Magnetization curves of an Ising model on the hexagonal lattice of chains, with J₁, J₂, J₃, J₄ and J₅

The infinite hexagonal lattice of chains consists of the integer points (x, y, z), with metric R² = 3x² + 3xy + 3y² + 2z². Each site has a spin σ = ±1, and H = Σ J σᵢσⱼ, counting each pair once, with couplings labelled by symmetry class.

class | R² | example | pairs per site
1 | 2 | (0,0,0) to (0,0,1) | 1
2 | 3 | (0,0,0) to (1,0,0) | 3
3 | 5 | (0,0,0) to (1,0,1) | 6
4 | 8 | (0,0,0) to (0,0,2) | 1
5 | 9 | (0,0,0) to (1,1,0) | 3

Bound the least energy per site E₀ at each magnetization M from 0 to 1, for (J₁, J₂, J₃, J₄, J₅) = (−6, 2, 3, −1, 1), (20, 10, −1, 3, 6), (3, 1, 1, 1, −1) and (−10, −8, 5, 1, 6).

With spatial averages M = ⟨σ⟩ and C = ⟨σᵢσⱼ⟩, the energy per site is E = J₁C₁ + 3J₂C₂ + 6J₃C₃ + J₄C₄ + 3J₅C₅. An inequality that holds in every state of a small cluster can be averaged over all the cluster's symmetry images. That makes it a linear constraint on these moments in any configuration, periodic or not. Below, a, b, c, … are the values on a cluster's sites, in order, and brackets give the classes of their pairs. Coexisting domains of two structures attain the chord between their points (M, E). Kanamori's method proves a chord to be E₀ by writing E minus the chord as a sum of nonnegative terms.

For (−6, 2, 3, −1, 1), E = −6C₁ + 6C₂ + 18C₃ − C₄ + 3C₅. A search of periodic cells suggests these structures, with moments (M, C₁, C₂, C₃, C₄, C₅):
I: σ = −1 only where y ≡ 0 mod 2 (2-site cell); (0, 1, −1/3, −1/3, 1, −1/3); E = −16
II: σ = −1 only where x − y ≡ 0 mod 3 (3-site cell); (1/3, 1, −1/3, −1/3, 1, 1); E = −12
III: σ = −1 only at (0,0,0), with periods (0,0,1), (2,0,0), (0,2,0) (4-site cell); (1/2, 1, 0, 0, 1, 0); E = −7
IV: σ = +1 everywhere; (1, 1, 1, 1, 1, 1); E = 20

On the right triangle a (0,0,0), b (1,0,0), c (0,0,1) [ac in class 1; ab in 2; bc in 3], ⟨(b+c−a)²⟩ = 3 − 2C₁ − 2C₂ + 2C₃ ≥ 1, as the sum is odd, so L₁ = 1 − C₁ − C₂ + C₃ ≥ 0.
On the equilateral triangle a (0,0,0), b (1,0,0), c (0,1,0) [all pairs in class 2], (a+b+c)² ≥ 1 gives L₂ = 1 + 3C₂ ≥ 0.
On the tetrahedron a (0,0,0), b (1,1,0), c (1,0,1), d (0,1,1) [cd in 2; ac, ad, bc, bd in 3; ab in 5], ⟨(a+b+c+d−1)²⟩ = 5 − 8M + 2C₂ + 8C₃ + 2C₅ ≥ 1, so L₃ = 2 − 4M + C₂ + 4C₃ + C₅ ≥ 0.
Chord I–II is exact, as E − (12M − 16) = 6L₁ + 3L₂ + 3L₃ + (1 − C₄) ≥ 0.
On (0,0,0), (1,0,0) [in class 2], L₄ = ⟨(1−a)(1−b)⟩ = 1 − 2M + C₂ ≥ 0.
Chord II–III is exact, as E − (30M − 22) = 6L₁ + 3L₃ + 9L₄ + (1 − C₄) ≥ 0.
On (0,0,0), (1,1,0) [in class 5], L₅ = ⟨(1−a)(1−b)⟩ = 1 − 2M + C₅ ≥ 0.
On (0,0,0), (1,0,1) [in class 3], L₆ = ⟨(1−a)(1−b)⟩ = 1 − 2M + C₃ ≥ 0.
Chord III–IV is exact, as E − (54M − 34) = 6L₁ + 12L₄ + 3L₅ + 12L₆ + (1 − C₄) ≥ 0.

So in a field, with energy E − hM, M = 0 for 0 < h < 12, M = 1/3 for 12 < h < 30, M = 1/2 for 30 < h < 54 and M = 1 for h > 54. A linear program at fixed M also bounds E₀, starting from the range that the one-site moment leaves each term alone (Fréchet's inequalities). The table gives its bound at the M of I, II and III as larger clusters are admitted, and the worst gap there, relative to the 16 by which I beats a random arrangement with the same M, which has E = 0.

M | 0 | 1/3 | 1/2 | gap
each term alone (Fréchet) | −34 | −16 | −7 | 113%
plus L on ≤ 3 sites | −26 | −16 | −7 | 63%
plus L on ≤ 4 sites | −16 | −12 | −7 | 0

For (20, 10, −1, 3, 6), E = 20C₁ + 30C₂ − 6C₃ + 3C₄ + 18C₅. The candidates are:
V: σ = −1 only where y + z ≡ 0 mod 2 (2-site cell); (0, −1, −1/3, 1/3, 1, −1/3); E = −35
VI: σ = −1 only at (0,0,0), (0,1,0), (1,0,1), (1,1,2), with periods (2,0,0), (0,2,0), (0,0,3) (12-site cell); (1/3, −1/3, −1/9, 2/9, −1/3, −1/9); E = −43/3
VII: σ = −1 only at (0,0,0), (1,1,1), with periods (1,0,2), (−1,0,2), (0,2,0) (8-site cell); (1/2, 0, 0, 1/3, 0, 0); E = −2
IV: M = 1, E = 65

On (0,0,0), (0,0,1) [in class 1], L₇ = ⟨(1−a)(1−b)⟩ = 1 − 2M + C₁ ≥ 0.
On (0,0,0), (0,0,1), (0,0,2) [ab, bc in 1; ac in 4], (a+b+c)² ≥ 1 gives L₈ = 1 + 2C₁ + C₄ ≥ 0.
On the centred triangle a (1,−1,0), b (−1,0,0), c (0,0,0), d (0,1,0) [ac, bc, cd in 2; ab, ad, bd in 5], ⟨(a+b+c+d−1)²⟩ = 5 − 8M + 6C₂ + 6C₅ ≥ 1, so L₉ = 2 − 4M + 3C₂ + 3C₅ ≥ 0.
On the rhombus a (0,0,0), b (1,0,0), c (0,1,0), d (1,1,0) [ab, ac, bc, bd, cd in 2; ad in 5], ⟨(a+b+c+d−1)²⟩ = 5 − 8M + 10C₂ + 2C₅ ≥ 1, so L₁₀ = 2 − 4M + 5C₂ + C₅ ≥ 0.
On a (1,0,−1), b (0,0,0), c (0,1,0), d (1,1,0), e (1,0,1) [bc, cd in 2; ab, ac, ad, be, ce, de in 3; ae in 4; bd in 5], ⟨(b+c+d−a−e)²⟩ = 5 + 4C₂ − 12C₃ + 2C₄ + 2C₅ ≥ 1, so L₁₁ = 2 + 2C₂ − 6C₃ + C₄ + C₅ ≥ 0.
Chord V–VI is exact, as E − (62M − 35) = 16L₇ + 2L₈ + (19/4)L₉ + (11/4)L₁₀ + L₁₁ ≥ 0.
On (0,0,0), (0,0,2) [in class 4], L₁₂ = ⟨(1−a)(1−b)⟩ = 1 − 2M + C₄ ≥ 0.
Chord VI–VII is exact, as E − (74M − 39) = 20L₇ + (19/4)L₉ + (11/4)L₁₀ + L₁₁ + 2L₁₂ ≥ 0.
Chord VII–IV is exact, as E − (134M − 69) = 28L₄ + 17L₅ + 20L₇ + L₁₁ + 2L₁₂ ≥ 0.
So M = 0 for 0 < h < 62, M = 1/3 for 62 < h < 74, M = 1/2 for 74 < h < 134 and M = 1 for h > 134. At M = 0 the linear program's bound, with Fréchet's inequalities always kept, drops from −35 to −39 without L₈, −213/5 without L₉ and −39 without L₁₁. No other single L matters there.

For (3, 1, 1, 1, −1), E = 3C₁ + 3C₂ + 6C₃ + C₄ − 3C₅. The candidates are:
VIII: σ = −1 only where z ≡ 0 mod 2 (2-site cell); (0, −1, 1, −1, 1, 1); E = −8
IX: σ = −1 only where 2x − 2y − z ≡ 0, 2 mod 6 (6-site cell); (1/3, −1/3, 1/3, −1/3, 1/3, 1); E = −14/3
X: σ = −1 only where 4x − 4y + 3z ≡ 0, 2, 4 mod 12 (12-site cell); (1/2, 0, 1/3, 0, 0, 1); E = −2
XI: σ = −1 only where 2x − 2y − z ≡ 0 mod 6 (6-site cell); (2/3, 1/3, 1/3, 1/3, 1/3, 1); E = 4/3
IV: M = 1, E = 10

On the tetrahedron a (0,0,0), b (0,1,0), c (0,0,1), d (1,0,1) [ac in 1; ab, cd in 2; ad, bc, bd in 3], ⟨(a+b+c+d−1)²⟩ = 5 − 8M + 2C₁ + 4C₂ + 6C₃ ≥ 1, so L₁₃ = 2 − 4M + C₁ + 2C₂ + 3C₃ ≥ 0.
On a (0,0,−1), b (0,0,0), c (1,0,0), d (0,0,1) [ab, bd in 1; bc in 2; ac, cd in 3; ad in 4], ⟨(a+b+c+d−1)²⟩ = 5 − 8M + 4C₁ + 2C₂ + 4C₃ + 2C₄ ≥ 1, so L₁₄ = 2 − 4M + 2C₁ + C₂ + 2C₃ + C₄ ≥ 0.
Chord VIII–IX is exact, as E − (10M − 8) = L₆ + L₁₃ + L₁₄ + 3(1 − C₅) ≥ 0.
On a (0,0,−1), b (0,0,0), c (1,0,0), d (0,1,0), e (0,0,1) [ab, be in 1; bc, bd, cd in 2; ac, ad, ce, de in 3; ae in 4], ⟨(a+b+c+d+e−2)²⟩ = 9 − 20M + 4C₁ + 6C₂ + 8C₃ + 2C₄ ≥ 1, so L₁₅ = 4 − 10M + 2C₁ + 3C₂ + 4C₃ + C₄ ≥ 0.
Chord IX–X is exact, as E − (16M − 10) = 2L₆ + L₇ + L₁₅ + 3(1 − C₅) ≥ 0.
On a (0,0,0), b (1,0,0), c (0,1,0), d (0,0,1), e (1,0,1), f (0,1,1) [ad, be, cf in 1; ab, ac, bc, de, df, ef in 2; ae, af, bd, bf, cd, ce in 3], ⟨(a+b+c+d+e+f−3)²⟩ = 15 − 36M + 6C₁ + 12C₂ + 12C₃ ≥ 1, so L₁₆ = 7 − 18M + 3C₁ + 6C₂ + 6C₃ ≥ 0.
Chord X–XI is exact, as E − (20M − 12) = 3L₆ + (3/2)L₇ + L₁₂ + (1/2)L₁₆ + 3(1 − C₅) ≥ 0.
Chord XI–IV is exact, as E − (26M − 16) = 3L₄ + 6L₆ + 3L₇ + L₁₂ + 3(1 − C₅) ≥ 0.
So M = 0 for 0 < h < 10, M = 1/3 for 10 < h < 16, M = 1/2 for 16 < h < 20, M = 2/3 for 20 < h < 26 and M = 1 for h > 26. At M = 0 the linear program's bound drops from −8 to −44/5 without L₁₃ and −41/5 without L₁₄. No other single L matters there.

For (−10, −8, 5, 1, 6), E = −10C₁ − 24C₂ + 30C₃ + C₄ + 18C₅. The candidates are:
VIII: M = 0, E = −25
XII: σ = −1 only where y + 3z ≡ 0, 1 mod 6 (6-site cell); (1/3, −1/3, 5/9, −1/3, 1, 1/9); E = −17
XIII: σ = −1 only at (0,0,0), (0,1,0), with periods (1,0,0), (1,−2,2), (−1,2,2) (8-site cell); (1/2, 0, 2/3, 0, 0, 1/3); E = −10
IV: M = 1, E = 15

On (0,0,0), (1,0,0), (1,1,0) [ab, bc in 2; ac in 5], (a−b+c)² ≥ 1 gives L₁₇ = 1 − 2C₂ + C₅ ≥ 0.
On the tetrahedron a (−1,0,0), b (0,0,0), c (0,1,0), d (0,0,1) [bd in 1; ab, bc in 2; ad, cd in 3; ac in 5], ⟨(a−b+c+d−1)²⟩ = 5 − 4M − 2C₁ − 4C₂ + 4C₃ + 2C₅ ≥ 1, so L₁₈ = 2 − 2M − C₁ − 2C₂ + 2C₃ + C₅ ≥ 0.
On a (0,0,−1), b (1,−1,0), c (−1,0,0), d (0,0,0), e (0,1,0), f (0,0,1) [ad, df in 1; bd, cd, de in 2; ab, ac, ae, bf, cf, ef in 3; af in 4; bc, be, ce in 5], ⟨(a+b+c−d+e+f−1)²⟩ = 7 − 8M − 4C₁ − 6C₂ + 12C₃ + 2C₄ + 6C₅ ≥ 1, so L₁₉ = 3 − 4M − 2C₁ − 3C₂ + 6C₃ + C₄ + 3C₅ ≥ 0.
Chord VIII–XII is exact, as E − (24M − 25) = 2L₆ + 4L₁₇ + 2L₁₈ + 4L₁₉ + 3(1 − C₄) ≥ 0.
On a (1,−1,0), b (−1,0,0), c (0,0,0), d (0,1,0), e (0,0,1) [ce in 1; ac, bc, cd in 2; ae, be, de in 3; ab, ad, bd in 5], ⟨(a+b−c+d+e−2)²⟩ = 9 − 12M − 2C₁ − 6C₂ + 6C₃ + 6C₅ ≥ 1, so L₂₀ = 4 − 6M − C₁ − 3C₂ + 3C₃ + 3C₅ ≥ 0.
Chord XII–XIII is exact, as E − (42M − 31) = 5L₆ + L₁₇ + 5L₁₈ + L₁₉ + 3L₂₀ ≥ 0.
Chord XIII–IV is exact, as E − (50M − 35) = 6L₆ + L₁₂ + 6L₁₈ + 4L₂₀ ≥ 0.
So M = 0 for 0 < h < 24, M = 1/3 for 24 < h < 42, M = 1/2 for 42 < h < 50 and M = 1 for h > 50. At M = 0 the linear program's bound drops from −25 to −29 without L₁₇ and −31 without L₁₉. No other single L matters there.

The searches whose results were kept took 0.09 s, with candidate clusters and inequalities already listed.